Lower bounds from smaller clusters, for charges (−2, +3, +3, −2) of masses (10, 5, 3, 1) in a plane

Four point charges move in a continuous plane, with H = Σ pᵢ²/2mᵢ + Σᵢ<ⱼ qᵢqⱼ/rᵢⱼ and ħ = 1. Particles 1 to 4 have charges −2, +3, +3, −2 and masses 10, 5, 3, 1. E is the bottom of the spectrum, at zero total momentum. Labels such as 12 name groups of particles. Bound E by splitting H.

Bounds are rounded outwards (lower ones down, upper ones up). Gaps, and percentages of them, come from the printed numbers.

If H is split into pieces, E is at least the sum of their ground energies. An attraction −g/r with kinetic energy νk²/2, where the momentum k is conjugate to the separation, has the ground energy −2g²/ν. An isolated pair has ν = 1/mᵢ + 1/mⱼ:
attracting pairs | g | ν | energy alone
12 | 6 | 0.3 | −240
13 | 6 | 13/30 | −166.2
24 | 6 | 1.2 | −60
34 | 6 | 4/3 | −54

Drop the repulsions (14, 23) and divide each particle's kinetic energy equally among its attractions. Rounded down, the pairs get ν₁₂ = 0.15; ν₁₃ = 0.2166; ν₂₄ = 0.6; ν₃₄ = 2/3, so E ≥ −2[36/0.15 + 36/0.2166 + 36/0.6 + 36/(2/3)] ≥ −1040.41. Better, particle 1 gives all to 12; 2 gives all to 12; 3 gives all to 13; 4 gives 0.5 to 24 and 0.5 to 34. Then ν₁₂ = 0.3; ν₁₃ = 1/3; ν₂₄ = ν₃₄ = 0.5, and E ≥ −2[36/0.3 + 36/(1/3) + 2 × 36/0.5] = −744.00.

At zero total momentum p₁ can be eliminated, and any combination Σcₙpₙ with cⱼ − cᵢ = 1 (and c₁ = 0) is conjugate to the separation of i and j. A semidefinite program picks
k₁₂ = p₂ + 0.221p₃ + 0.436p₄, ν₁₂ = 0.286
k₁₃ = 0.121p₂ + p₃ + 0.354p₄, ν₁₃ = 0.387
k₂₄ = −0.101p₂ + 0.077p₃ + 0.899p₄, ν₂₄ = 0.675
k₃₄ = 0.036p₂ − 0.198p₃ + 0.802p₄, ν₃₄ = 0.7
To three decimals, Σνk² is 0.299p₂² + 0.432p₃² + 1.099p₄² + 0.2p₂·p₃ + 0.2p₂·p₄ + 0.2p₃·p₄, and twice the kinetic energy is 0.3p₂² + 0.433p₃² + 1.1p₄² + 0.2p₂·p₃ + 0.2p₂·p₄ + 0.2p₃·p₄. Unrounded, the latter minus the former is positive semidefinite. So E ≥ −2[36/0.286 + 36/0.387 + 36/0.675 + 36/0.7] ≥ −647.32.

A triple can also keep part of a repulsion. Each takes a positive part of the kinetic form, which fixes its three ν (rounded here, with their shares of the isolated values; the rest of each is spent in triples that lack that pair). Its energy is at least inf (hφ)/φ for its Hamiltonian h and any φ > 0 (Barta). Here log φ is a polynomial of 255 terms in compactified distances, and Bernstein expansions verify the infimum. With optimized shares:
123: potential −4.32/r₁₂ − 5.64/r₁₃ + 6.3/r₂₃, with ν₁₂ = 0.2107 (70%), ν₁₃ = 0.3591 (83%), ν₂₃ = 0.3178 (60%). Its pair 13 alone would have −177.2, and the triple is above −179.523.
124: potential −1.68/r₁₂ − 3.3/r₂₄ + 3.48/r₁₄, with ν₁₂ = 0.08850 (30%), ν₂₄ = 0.33848 (28%), ν₁₄ = 0.11646 (11%). Its pair 24 alone would have −64.35, and the triple is above −65.481.
134: potential −0.36/r₁₃ − 1.02/r₃₄ + 0.52/r₁₄, with ν₁₃ = 0.04497 (10%), ν₃₄ = 0.17403 (13%), ν₁₄ = 0.05151 (4.7%). Its pair 34 alone would have −11.96, and the triple is above −12.215.
234: potential −2.7/r₂₄ − 4.98/r₃₄ + 2.7/r₂₃, with ν₂₄ = 0.7367 (61%), ν₃₄ = 1.0061 (75%), ν₂₃ = 0.0309 (5.8%). Its pair 34 alone would have −49.30, and the triple is above −56.792.
So E ≥ −179.523 − 65.481 − 12.215 − 56.792 ≥ −314.02.

From above, the separately calculated fragments 12 + 34 give E ≤ −294.00, which 200 correlated Gaussians don't improve. Relative to that energy:
pieces | E ≥ | gap | seconds
pairs, equal shares | −1040.41 | 254% | –
pairs, tuned shares | −744.00 | 153% | –
pairs, mixed momenta | −647.32 | 120% | 0.06
triples | −314.02 | 6.8% | 330
Thus −314.02 ≤ E ≤ −294.00, from the row for triples. Triples close 94% of the gap that pairs leave.

The rest is uncertified. The triples' own trial energies add up to −309.25, so up to about 24% of their gap comes from bounding them, and the rest from the splitting. With the repulsions dropped, the best triples would give about −630. The last column is the loss, relative to |E|, of the best splitting without that triple and its copies.
triple | loss without it
123 | 47%
124 | 11%
134 | 0.76%
234 | 15%